Closing an energy window from both sides: 8 electrons in 6 orbitals of the triplet [CH]C=O with its C1–C2 bond stretched to 2.10 Å

The triplet C₂H₂O (SMILES [CH]C=O, with its heavy atoms numbered from the left), with its C1–C2 bond stretched from 1.38 to 2.10 Å. It lies in the xy plane. We keep 8 electrons in 6 localized ROHF/cc-pVDZ orbitals of the triplet, and freeze the other 14. Filled in the mean field: 1 = σ(C1–C2), 2 = sp(O), 3 = p(O). Half filled: 4 = sp(C1), 5 = pz(C1). Empty: 6 = σ*(C1–C2).

H = Σ h_pq E_pq + ½ Σ (pq|rs)(E_pq E_rs − δ_qr E_ps), where E_pq = a_p†a_q + b_p†b_q, and a and b annihilate up and down electrons. Our bounds are for this finite model, defined by these rounded integrals, with h_pq = h_qp, (pq|rs) = (qp|rs) = (rs|pq) and all others zero. Repulsion integrals under 6 were replaced by their mean field. All energies are in millihartree.
h11 = −2841, h22 = −3845, h33 = −3457, h44 = −2404, h55 = −2348, h66 = −2561, h12 = 24, h13 = −80, h14 = −21, h16 = 12, h23 = −8, h24 = 7, h26 = 25, h34 = −52, h36 = −156, h46 = −145
(11|11) = 526, (11|22) = 226, (11|33) = 269, (11|44) = 404, (11|55) = 414, (11|66) = 494, (22|22) = 888, (22|33) = 693, (22|44) = 169, (22|55) = 160, (22|66) = 283, (33|33) = 719, (33|44) = 196, (33|55) = 185, (33|66) = 325, (44|44) = 565, (44|55) = 489, (44|66) = 402, (55|55) = 554, (55|66) = 407, (66|66) = 514
(13|13) = 11, (14|14) = 48, (15|15) = 38, (16|16) = 133, (23|23) = 97, (26|26) = 15, (34|34) = 8, (36|36) = 45, (45|45) = 41, (46|46) = 46, (56|56) = 20
(11|14) = −7, (11|16) = 26, (11|26) = 17, (11|34) = −20, (11|36) = −55, (11|46) = 27, (22|13) = 11, (22|14) = −20, (22|16) = −54, (22|23) = 8, (22|24) = −10, (22|26) = −38, (22|34) = 51, (22|36) = 121, (22|46) = 47, (33|13) = 20, (33|14) = −24, (33|16) = −64, (33|26) = −19, (33|34) = 46, (33|36) = 104, (33|46) = 53, (44|13) = −26, (44|14) = 70, (44|16) = 89, (44|26) = 12, (44|34) = −30, (44|36) = −39, (44|46) = −50, (55|13) = −29, (55|14) = 47, (55|16) = 114, (55|26) = 13, (55|34) = −24, (55|36) = −43, (55|46) = −45, (66|14) = −19, (66|26) = 13, (66|34) = −13, (66|36) = −44, (66|46) = 19
(12|16) = 8, (13|14) = −13, (13|16) = −34, (13|46) = 12, (14|16) = 44, (14|34) = −8, (14|46) = −11, (15|35) = −7, (15|45) = 22, (15|56) = 22, (16|34) = −6, (16|46) = −45, (23|24) = 12, (23|26) = 31, (26|36) = −10, (34|36) = 17

We want a narrow window on the energy E of the lowest triplet. Is the lower bound or the trial state more at fault? The variational 2-RDM (two-electron reduced density matrix) lower bound, or bootstrap, is a semidefinite program. Its unknowns are the one- and two-body moments (expectation values), and it minimizes ⟨H⟩ under conditions that the true state meets. The moments that it finds, the minimizer, need not be those of any state. They can be taken real, and averaged over spin rotations and the changes of orbitals' signs that leave H unchanged. For an open shell, averaging over rotations makes the program smaller but the bound weaker. We start with the sum rules ⟨N⟩ = 8, ⟨E_pq N⟩ = 8⟨E_pq⟩ and ⟨S²⟩ = 2, and with ⟨O†O⟩ ≥ 0 for every O that removes two electrons (the P condition), adds two (Q) or moves one (G). At each step we try further conditions, going on to larger ones, up to a limit, if none gains much. We shortlist them by their results, and from that list keep the cheapest that gains at least nine tenths as much as the best. We then try some larger trial states, and take the smallest that would gain more than that condition did. As if full CI were out of reach, we allow at most 89 coefficients.

For orbital 1, say, n1 = E11, m1 = 2 − n1, q1 = n1 − 1, S1 is its spin, and z1, s1 and d1 project on zero, single and double occupation. A configuration lists the number of electrons in each orbital. The upper bound comes from a cheap configuration-interaction (CI) trial state, here CI in the configurations 222110, 022112, 122012, 022211, 122111 and 220112, at −14988.991. Its main configurations, with their weights rounded down, are 222110 96.0%, 022112 2.2%, 122111 0.66%, 122012 0.51%, 022211 0.43%, 220112 0.07%. We start from the minimizer's likeliest configuration, and add others, now and later, in order of their gains in perturbation theory. Numbers are computed in floating point unless they are called proved. Proved bounds are rounded outwards. Unproved energies and gains can be off by 1 in their last digit, as we round them so that they add up. Working uses the printed numbers, an expectation value given without working uses the unrounded moments, and a 0 may be a small number rounded.

Step 1. P, Q and G give −14994.242, which leaves a gap of 5.251. We show a few of the moments, rounded, in units of 10⁻⁴. We mostly pick ones that differ a lot from the trial state's, or that a test below depends on.
moment | meaning | trial state | minimizer
s4 | sp(C1) singly occupied | 9904 | 9718
m1n6 | holes in σ(C1–C2) times electrons in σ*(C1–C2) | 1163 | 1518
S1·S5 | spin correlation of σ(C1–C2) and pz(C1) | −8 | 75
S4·S5 | spin correlation of sp(C1) and pz(C1) | 2434 | 2464
S5·S6 | spin correlation of pz(C1) and σ*(C1–C2) | −24 | 55
E31 | an electron from σ(C1–C2) to p(O) | 0 | 144
E61² | a pair from σ(C1–C2) to σ*(C1–C2) | −2950 | −3206
Against the trial state, the minimizer changes the terms of H that move no electrons by +10.88. Among the others, it saves most on moving a pair from σ(C1–C2) to σ*(C1–C2) (−3.41), then an electron from σ(C1–C2) to p(O) (−2.77), then two electrons from σ(C1–C2) to sp(C1) and σ*(C1–C2) (−1.68).

Erdahl's T1 condition is ⟨O†O + OO†⟩ ≥ 0 for any sum O of products of three annihilators. The three-body terms cancel. T2 is like T1, but for products of a creator followed by two annihilators. The negative eigenvalues of the whole T1 matrix, over spin orbitals, add up to −1261 in those units, with most weight on products of the orbitals 156 (27%), 146 (15%), 456 (12%) and 145 (12%). Those of T2 add up to −4992, led by 6†16 (9%), 6†56 (9%), 1†15 (8%) and 1†16 (8%).

To find the numbered tests, we scan thousands of simple inequalities at the minimizer, and pick a few that it breaks, favouring short ones with a large estimated gain.

(1) This tests the amplitude for moving an electron from σ(C1–C2) to σ*(C1–C2) with the T2 operators u = E56a1, v = E51a1 and w = E56a6, writing (u,v) for ⟨u†v + vu†⟩.
(u,u) = ⟨½ m1 + ½ n6 + ½ m1q5 − ½ m1n6 − ½ q5n6 − 2 S5·S6⟩ = ½(811) + ½(862) + ½(19) − ½(1518) − ½(27) − 2(55) = −36.5, which is already impossible
(v,v) = ⟨½ − ½ m1 − ½ q5 + z1 + ½ m1q5⟩ = 5000 − ½(811) − ½(−91) + 381 + ½(19) = 5030.5
(w,w) = ⟨½ + ½ q5 − ½ n6 + d6 − ½ q5n6⟩ = 5000 + ½(−91) − ½(862) + 413 − ½(27) = 4923
(u,v) = ⟨½ E61 − ½ E61m1 + ½ E51E65⟩ = ½(−185) − ½(62) + ½(−1479) = −863
(u,w) = ⟨−½ E61 + ½ E61n6 − ½ E61q5 − ½ E51E65⟩ = −½(−185) + ½(6) − ½(−38) − ½(−1479) = 854
(v,w) = ⟨½ E61²⟩ = ½(−3206) = −1603
For O = 7u + v − w, (O,O) = 49(−36.5) + 5030.5 + 4923 + 14(−863) − 14(854) − 2(−1603) = −12667, which is impossible. The trial state gives 3435.

(2) The spin of pz(C1) can couple to sp(C1) only while that holds one electron, and S4·S5 is −¾ in a singlet and ¼ in a triplet. So S4·S5 ≤ ¼ s4.
⟨¼ s4 − S4·S5⟩ = ¼(9718) − 2464 = −34.5, which is impossible. The trial state gives 42. Mixing in 34.5/76.5 ≈ 45% of the trial state would repair it, so alone it can close at most that much of the gap.

T2′ extends T2 by letting each of its two squares add its own single annihilators, on any of the same orbitals, to O. Braces limit O to some orbitals. Three sets in braces give the orbitals for each of O's three factors. Doublet or quartet limits O to that spin.
A condition's cost is its number of Lagrange multipliers: one for an equation or inequality, and r(r + 1)/2 for each spin block with r rows, which makes 2034 for P, Q and G. Its least eigenvalue is that of its matrix at the current minimizer, in the moments' units, with a row for each distinct product of operators. Its gain is the rise in the bound when we add it and solve again.
To search for good orbitals for a type of condition, we estimate the gains of many choices, solve with up to three of the most promising, and list the best. Other candidates may just take the orbitals of a numbered test. In all we solve with 11 conditions, and list 7.
condition | cost | least eigenvalue | gain
(2) alone | 1 | – | 0.118
(1) with any coefficients | 6 | −253 | 0.450
T1 on {1,5,6} | 37 | −168 | 1.241
T2 on {1,6}†{5}{1,6} | 46 | −222 | 1.525
T2′ on {1,5} | 81 | −77 | 0.138
(1) for every choice of orbitals | 120 | – | 0.817
doublet T2 on {1,3,6}†{5}{1,3,6} | 171 | −227 | 1.544
We keep T2 on {1,6}†{5}{1,6}, and the gap falls to 3.726.

We can also lower the upper bound. The trial state has 8 coefficients, one for each spin-adapted configuration, and we try some with more.
trial state | coefficients | fall in energy
the same CI with 121112 and 222011 added | 12 | 0.933
the same CI with 121112, 222011, 220211 and 122210 added | 14 | 1.412
the same CI with 121112, 222011, 220211, 122210, 121211, 221111, 211112 and 202112 added | 24 | 2.078
CI with at most two singly occupied orbitals | 60 | −1.841
We move to the same CI with 121112, 222011, 220211, 122210, 121211, 221111, 211112 and 202112 added, at −14991.069, and the gap falls to 1.648.

Step 2.
moment | meaning | trial state | minimizer
m1q5 | holes in σ(C1–C2) times excess electrons in pz(C1) | 0 | 130
q5n6 | excess electrons in pz(C1) times electrons in σ*(C1–C2) | 0 | 126
S1·S4 | spin correlation of σ(C1–C2) and sp(C1) | 19 | 55
S4·S6 | spin correlation of sp(C1) and σ*(C1–C2) | 15 | 67
E61 | an electron from σ(C1–C2) to σ*(C1–C2) | −154 | −167

The negative eigenvalues of T1 add up to −719, led by 146 (21%), 446 (21%), 155 (18%) and 145 (7%). Those of T2 add up to −2549, led by 5†46 (7%), 4†15 (7%), 6†46 (7%) and 6†16 (7%).

(3) While sp(C1) holds one electron, the other orbitals have spin ½ or 3/2, to make 1 in all. Then S4·S = ½(S² + S4² − (S − S4)²) is 1 or −½. So S4·S ≤ s4.
⟨S4·S⟩ = ⟨¾ s4 + S1·S4 + S2·S4 + S3·S4 + S4·S5 + S4·S6⟩ = ¾(9853) + 55 + 0 + (−9) + 2444 + 67 ≈ 9947
⟨s4 − S4·S⟩ = 9853 − 9947 = −94, which is impossible. The trial state gives 1.7.

(4) An orbital that is empty or doubly occupied acts as a spin ½ (Anderson's pseudospin), which adding a pair flips. W = ¼[(n5 − 1)(n6 − 1) − (E56² + E65²)] is a product of the pseudospins of pz(C1) and σ*(C1–C2). It is ¼ or −¾ if neither is singly occupied, and otherwise 0. So W ≤ ¼(1 − s5).
⟨¼(1 − s5) − W⟩ = ⟨¼ + ¼ q5 − ¼ s5 − ¼ q5n6 + ½ E65²⟩ = 2500 + ¼(−35) − ¼(9962) − ¼(126) + ½(−5) ≈ −33, which is impossible. The trial state gives 0.

We can ask that a few orbitals have a positive reduced density matrix, with only the electron numbers and spins that the other orbitals can complete. Its higher moments are new unknowns, shared with any other condition on those orbitals. A density matrix has a row for each allowed state. Higher moments are chosen to make the least eigenvalue as large as possible, even where kept conditions share them.
We solve with 15 conditions, and list 9.
condition | cost | least eigenvalue | gain
(3) alone | 1 | – | 0.258
(4) alone | 1 | – | 0.030
(3) for every choice of orbitals | 6 | – | 0.258
density matrix of {5,6} | 14 | −33 | 0.055
T2′ on {4,6} | 81 | −47 | 0.039
T2 on {1,6}†{5}{1,4,6} | 99 | −43 | 0.254
doublet T2 on {1,3,6}†{5}{1,3,6} | 171 | −40 | 0.102
density matrices of {1,3,6}, {1,4,6} and {4,5,6} | 231 | −12 | 0.817
quartet T2 on {1,4,5,6} | 300 | −17 | 0.156
The last addition has cut the gain of doublet T2 on {1,3,6}†{5}{1,3,6} from 1.544 to 0.102. We keep the density matrices of {1,3,6}, {1,4,6} and {4,5,6}, and the gap falls to 0.831.

trial state | coefficients | fall in energy
the same CI with 221012 and 112112 added | 28 | 0.100
the same CI with 221012, 112112, 112211 and 212111 added | 34 | 0.113
the same CI with 221012, 112112, 112211, 212111, 212210, 221210, 212012 and 021212 added | 38 | 0.120
CISD (up to two electrons moved from 222110) | 69 | 0.122
The condition gained more, so the trial state stays.

Step 3.
moment | meaning | trial state | minimizer
m1 | holes in σ(C1–C2) | 743 | 776
n6 | electrons in σ*(C1–C2) | 785 | 823
S3·S5 | spin correlation of p(O) and pz(C1) | −1 | 6
E61 | an electron from σ(C1–C2) to σ*(C1–C2) | −154 | −162
E61² | a pair from σ(C1–C2) to σ*(C1–C2) | −3050 | −3093
Against the trial state, the minimizer changes the terms of H that move no electrons by +2.09. Among the others, it saves most on moving an electron from σ(C1–C2) to σ*(C1–C2) (−0.90), then a pair from σ(C1–C2) to σ*(C1–C2) (−0.57), then an electron from σ(C1–C2) to p(O) (−0.43).

The negative eigenvalues of T1 add up to −89, led by 156 (25%), 145 (15%), 456 (12%) and 146 (7%). Those of T2 add up to −374, led by 1†15 (14%), 6†56 (8%), 5†16 (7%) and 6†45 (5%).

We solve with 12 conditions, and list 5.
condition | cost | least eigenvalue | gain
(3) for every choice of orbitals | 6 | – | 0.004
quartet T2 on {1,3,4,6} | 300 | −0.05 | 0.000
doublet T2 on {1,3,4,6}†{5}{1,3,4,6} | 528 | −38 | 0.494
T2′ on {1,5,6} | 606 | −3.0 | 0.035
T2 on {1,3,4,6}†{5}{1,3,4,6} | 664 | −38 | 0.494
We keep doublet T2 on {1,3,4,6}†{5}{1,3,4,6}, and the gap falls to 0.337.

trial state | coefficients | fall in energy
the same CI with 221012 and 112112 added | 28 | 0.100
the same CI with 221012, 112112, 112211 and 212111 added | 34 | 0.113
the same CI with 221012, 112112, 112211, 212111, 212210, 221210, 212012 and 021212 added | 38 | 0.120
CISD (up to two electrons moved from 222110) | 69 | 0.122
The condition gained more, so the trial state stays.

Step 4.
moment | meaning | trial state | minimizer
m3 | holes in p(O) | 40 | 45
q5n6 | excess electrons in pz(C1) times electrons in σ*(C1–C2) | 0 | 4
S3·S4 | spin correlation of p(O) and sp(C1) | 0 | 6
E31 | an electron from σ(C1–C2) to p(O) | 117 | 128
E15E65 | electrons from pz(C1) to σ(C1–C2) and from pz(C1) to σ*(C1–C2) | 0 | −2

The negative eigenvalues of T1 add up to −29, led by 146 (25%), 166 (14%), 346 (12%) and 446 (11%). Those of T2 add up to −91, led by 3†34 (13%), 1†14 (10%), 4†16 (5%) and 1†36 (5%).

(5) This tests the amplitude for moving two electrons from pz(C1) to σ(C1–C2) and σ*(C1–C2) with the T2′ operators u = E65a5, v = q5a1 and w = q5a3.
(u,u) = ⟨½ + ½ q5 − ½ s5 − ½ q5n6⟩ = 5000 + ½(2) − ½(9997) − ½(4) = 0.5
(v,v) = ⟨1 − s5⟩ = 10000 − 9997 = 3
(w,w) = ⟨1 − s5⟩ = 10000 − 9997 = 3
(u,v) = ⟨−E15E65⟩ = 2
(u,w) = ⟨−E35E65⟩ = −1
(v,w) = 0
For O = 3u − v + w, (O,O) = 9(0.5) + 3 + 3 − 6(2) + 6(−1) − 2(0) = −7.5, which is impossible. The trial state gives 0.

We solve with 12 conditions, and list 6.
condition | cost | least eigenvalue | gain
quartet T2 on {1,2,3} | 45 | 0.05 | 0.000
T2′ on {1,2} | 81 | 0.10 | 0.000
T2′ on {5,6}†{5}{1,3,5} | 181 | −0.50 | 0.002
T2 on {1,3,4,6}†{1,4}{1,3,4} | 606 | −4.7 | 0.031
T2 on {1,3,4,6}†{5}{1,3,4,6} | 664 | 0 | 0.000
T1 on {1,2,3,4,6} | 875 | −9.7 | 0.083
We keep T1 on {1,2,3,4,6}, and the gap falls to 0.254.

trial state | coefficients | fall in energy
the same CI with 221012 and 112112 added | 28 | 0.100
the same CI with 221012, 112112, 112211 and 212111 added | 34 | 0.113
the same CI with 221012, 112112, 112211, 212111, 212210, 221210, 212012 and 021212 added | 38 | 0.120
CISD (up to two electrons moved from 222110) | 69 | 0.122
We move to the same CI with 221012 and 112112 added, at −14991.169, and the gap falls to 0.154.

We stop here, as the gap is under 0.3.

These four additions cost 1680. Leaving out each addition in turn would lose 0.000, 0.058, 0.531 and 0.083. So T2 on {1,6}†{5}{1,6} could now be dropped. For comparison, with the last trial state, P, Q and G would leave 0.553 with all of T1 at a cost of 2695, or 0.045 with all of T2′ at a cost of 30201.

For the member of the multiplet with Sz = S, which S₊ annihilates, instead of the average over rotations, P, Q and G alone would cost 5772 and leave an energy gap of 0.025.

For the conditions that we kept, the Lagrange multipliers write H as a constant plus terms with nonnegative expectation values (a sum-of-squares certificate, too long to print). Rounding them and the trial state, checking in exact arithmetic and rounding the result outwards proves −14991.324 ≤ E ≤ −14991.169.
Evaluating the certificate in the trial state shows where the remaining gap is, rounded so as to add up: 0.029 in Q, 0.046 in G, 0.006 in the density matrices of {1,3,6}, {1,4,6} and {4,5,6}, 0.060 in doublet T2 on {1,3,4,6}†{5}{1,3,4,6} and 0.013 in T1 on {1,2,3,4,6}. The other conditions have under 0.001 each. Full CI, which is affordable here, gives −14991.194, so 0.025 of the gap is the trial state's own error.